Temple's inequality by Wick ordering in three dimensions

(a) A particle in three dimensions has H = −∇² + V with V = x⁴/10 + y²z²/2 + z⁴/4 − xz + 4y² + z² (ħ²/2m = 1). E₀ is its lowest energy. Enclose E₀ from the mean and variance of H in a Gaussian.
(b) As in (a), with V = x⁴/10 + y²z²/2 + z⁴/4 + 4x² − xz + 4y² + z².

Bounds are rounded outwards (lower ones down, upper ones up), and energy variances are rounded up. Gaps and percentages come from the rounded numbers as printed.

(a) The ground state is unchanged by every reversal of coordinates that keeps V; let E₁ be the next such level. With V₀ = 4x²/9 + 4y² + 4z²/9,
  V − V₀ = (1/10)(x² − 125/36)² + (1/4)(z² − 8/9)² + y²z²/2 + (1/4)(x − 2z)² − 3637/2592
V₀'s first such excited state is the one that grows as x² times its Gaussian, at 2/3 + 2 + 2/3 + 4/3 + 4/3 = 6, so E₁ ≥ 6 − 3637/2592 > 9/2 = ρ. If E₁ ≥ ρ, then (H − E₀)(H − ρ) ≥ 0, so a state of mean energy η < ρ and variance σ² gives Temple's bounds η − σ²/(ρ − η) ≤ E₀ ≤ η.

If a Gaussian φ² gives x the variance α, the Wick powers :x²: = x² − α, :x³: = x³ − 3αx and :x⁴: = x⁴ − 6αx² + 3α² are orthogonal, with ⟨(:xⁿ:)²⟩ = n!αⁿ. Mixed powers are their products. In them, the constant term of Hφ/φ is η and the rest gives σ².

Take φ = e^(−x²/2 − y² − z²/2), with variances (1/2, 1/4, 1/2). Then
  Hφ/φ = x⁴/10 + y²z²/2 + z⁴/4 − x² − xz + 4
    = (1/10):x⁴: + (1/2):y²z²: + (1/4):z⁴: − (7/10):x²: − :xz: + (1/4):y²: + (7/8):z²: + 153/40
  σ² = (1/10)²(3/2) + (1/2)²(1/16) + (1/4)²(3/2) + (7/10)²(1/2) + (1/4) + (1/4)²(1/8) + (7/8)²(1/2) ≤ 1.01
with 38% of that from :z²:. So η = 153/40 and E₀ ≥ 153/40 − 1.01/(9/2 − 153/40) = 503/216 > 2.32.

Take φ = e^(−3x²/8 − y² − 5z²/8), with variances (2/3, 1/4, 2/5). Then
  Hφ/φ = x⁴/10 + y²z²/2 + z⁴/4 − 9x²/16 − xz − 9z²/16 + 4
    = (1/10):x⁴: + (1/2):y²z²: + (1/4):z⁴: − (13/80):x²: − :xz: + (1/5):y²: + (13/80):z²: + 1111/300
  σ² = (1/10)²(128/27) + (1/2)²(1/25) + (1/4)²(384/625) + (13/80)²(8/9) + (4/15) + (1/5)²(1/8) + (13/80)²(8/25) ≤ 0.4
with 67% of that from :xz:. So η = 1111/300 and E₀ ≥ 1111/300 − 0.4/(9/2 − 1111/300) > 3.20.

So 3.20 ≤ E₀ ≤ 3.71, a gap of 14% of the zero-point energy (3.74). Numerically (uncertified) E₀ ≈ 3.597. On the same scale the lower bounds 2.32 and 3.20 miss it by 34% and 11%, and the upper bounds 3.83 and 3.71 by 6.2% and 3.0%.

(b) With V₀ = 9x²/4 + 4y² + 9z²/4,
  V − V₀ = (1/10)(x² − z² + 11/4)² + (3/20)(z² − 3)² + (1/5)(xz − 1/2)² + y²z²/2 + (6/5)(x − z/3)² + z²/15 − 69/32
V₀'s first such excited state is the one that grows as x² times its Gaussian, at 3/2 + 2 + 3/2 + 3 + 3 = 11, so E₁ ≥ 11 − 69/32 > 44/5 = ρ.

Take φ = e^(−x² − y² − z²/2), with variances (1/4, 1/4, 1/2). Then
  Hφ/φ = x⁴/10 + y²z²/2 + z⁴/4 − xz + 5
    = (1/10):x⁴: + (1/2):y²z²: + (1/4):z⁴: + (3/20):x²: − :xz: + (1/4):y²: + (7/8):z²: + 843/160
  σ² = (1/10)²(3/32) + (1/2)²(1/16) + (1/4)²(3/2) + (3/20)²(1/8) + (1/8) + (1/4)²(1/8) + (7/8)²(1/2) ≤ 0.629
with 61% of that from :z²:. So η = 843/160 and E₀ ≥ 843/160 − 0.629/(44/5 − 843/160) > 5.090.

Take φ = e^(−x² − y² − 7z²/10), with variances (1/4, 1/4, 5/14). Then
  Hφ/φ = x⁴/10 + y²z²/2 + z⁴/4 − xz − 24z²/25 + 27/5
    = (1/10):x⁴: + (1/2):y²z²: + (1/4):z⁴: + (3/20):x²: − :xz: + (5/28):y²: − (419/1400):z²: + 8179/1568
  σ² = (1/10)²(3/32) + (1/2)²(25/784) + (1/4)²(1875/4802) + (3/20)²(1/8) + (5/56) + (5/28)²(1/8) + (419/1400)²(25/98) ≤ 0.153
with 58% of that from :xz:. So η = 8179/1568 and E₀ ≥ 8179/1568 − 0.153/(44/5 − 8179/1568) > 5.173.

So 5.173 ≤ E₀ ≤ 5.217, a gap of 0.85% of the zero-point energy. Numerically (uncertified) E₀ ≈ 5.1938. On the same scale the lower bounds 5.090 and 5.173 miss it by 2.0% and 0.40%, and the upper bounds 5.269 and 5.217 by 1.4% and 0.45%.